The Neumann gap of a polyomino of 20 squares

· · · A B ·
C · · D E F
G H I J K L
M N O P · ·
Q R S T · ·

With ∂ψ/∂n = 0 on the boundary of these 20 unit squares, the continuum −∇² has λ₁ = 0. Bound λ₂. How good are the upper bounds from its area and moments?

Bounds are rounded outwards (lower ones down, upper ones up). Widths and ratios come from the printed bounds.

Let m be the mean of ψ on a square. Over adjacent pairs, Σ(m − m′)² ≤ ∫|∇ψ|², and the variance within the squares is at most ∫|∇ψ|²/π². Adding the variances between and within them gives 1/λ₂ ≤ 1/a + 1/π², where a is the gap of the squares' graph Laplacian.

Dropping BE, EK, FL, GM, HN, JP, QR, RS and ST leaves a tree. Join every pair of squares by its path. By Cauchy–Schwarz, 20/a is at most the largest total length of the paths through one link.

link | smaller side | sizes | each side's summed distances to it | total length
IJ | ABDEFJKL | 8, 12 | 14, 26 | 8×12 + 12×14 + 8×26 = 472
IO | MNOPQRST | 8, 12 | 12, 28 | 8×12 + 12×12 + 8×28 = 464
DJ | ABDEF | 5, 15 | 6, 41 | 5×15 + 15×6 + 5×41 = 370
NO | MNQR | 4, 16 | 4, 44 | 4×16 + 16×4 + 4×44 = 304
HI | CGH | 3, 17 | 3, 42 | 3×17 + 17×3 + 3×42 = 228
MN | MQ | 2, 18 | 1, 61 | 2×18 + 18×1 + 2×61 = 176
AD | AB | 2, 18 | 1, 59 | 2×18 + 18×1 + 2×59 = 172
DE | EF | 2, 18 | 1, 59 | 2×18 + 18×1 + 2×59 = 172
GH | CG | 2, 18 | 1, 59 | 2×18 + 18×1 + 2×59 = 172
JK | KL | 2, 18 | 1, 49 | 2×18 + 18×1 + 2×49 = 152
OP | PT | 2, 18 | 1, 49 | 2×18 + 18×1 + 2×49 = 152
MQ | Q | 1, 19 | 0, 79 | 19 + 79 = 98
AB | B | 1, 19 | 0, 77 | 19 + 77 = 96
CG | C | 1, 19 | 0, 77 | 19 + 77 = 96
EF | F | 1, 19 | 0, 77 | 19 + 77 = 96
KL | L | 1, 19 | 0, 67 | 19 + 67 = 86
PT | T | 1, 19 | 0, 67 | 19 + 67 = 86
NR | R | 1, 19 | 0, 63 | 19 + 63 = 82
OS | S | 1, 19 | 0, 51 | 19 + 51 = 70

So a ≥ 5/118 and λ₂ ≥ 0.0421. The full Laplacian has the diagonal (2, 2, 1, 3, 4, 2, 3, 3, 3, 4, 3, 2, 3, 4, 4, 3, 2, 3, 3, 2). With 0.145 taken off it, the pivots are 1.86, 1.32, 0.855, 2.10, 2.15, 1.39, 1.69, 2.26, 2.41, 2.68, 1.48, −0.311, 2.08, 2.54, 2.99, 3.30, 1.19, 0.971, 0.806, 0.080. Only L's is negative, so a > 0.145 and λ₂ ≥ 0.142. From above, try a bilinear ψ with these corner values:

  ·   ·   ·  23  24  24   ·
−22 −22   ·  20  21  23  24
−21 −19  −9   7  16  21  24
−20 −17 −10  −2   8  20  23
−19 −17 −12  −7  −5   ·   ·
−19 −17 −13  −9  −7   ·   ·

Summed from A to T, ∫|∇ψ|² = (60 + 34 + 34 + 700 + 156 + 34 + 52 + 444 + 1078 + 976 + 604 + 60 + 40 + 226 + 336 + 766 + 24 + 124 + 136 + 48)/6 = 2966/3, ∫ψ² = (17454 + 19060 + 15892 + 9550 + 14838 + 19060 + 13366 + 7026 + 964 + 2380 + 9796 + 17454 + 12010 + 7168 + 2328 + 448 + 11676 + 7894 + 3850 + 1788)/36 = 97001/18 and ∫ψ = 3/4. Without its mean, ψ gives λ₂ ≤ 0.184. On triangles of diameter h, Crouzeix–Raviart elements with Liu's correction, and conforming linear ones, give these lower and upper bounds:

h | edges | lower | upper | width/upper | time
1 | 132 | 0.153 | 0.186 | 18% | 10 ms
1/2 | 504 | 0.163 | 0.176 | 7.4% | 20 ms
1/4 | 1968 | 0.1668 | 0.1717 | 2.9% | 60 ms
1/8 | 7776 | 0.1683 | 0.1702 | 1.1% | 0.5 s (also bounding λ₃ to λ₆)

From the picture's lower left corner, the centroid is (14/5, 23/10), the variances of x and y are 202/75 and 493/300, and their covariance is 43/50. So 2x + y, less its mean, gives λ₂ ≤ 0.316, which is 1.9 times the table's 0.1702. The disc of equal area (Szegő–Weinberger) gives 1.8412²π/20 ≤ 0.533, or 3.1 times.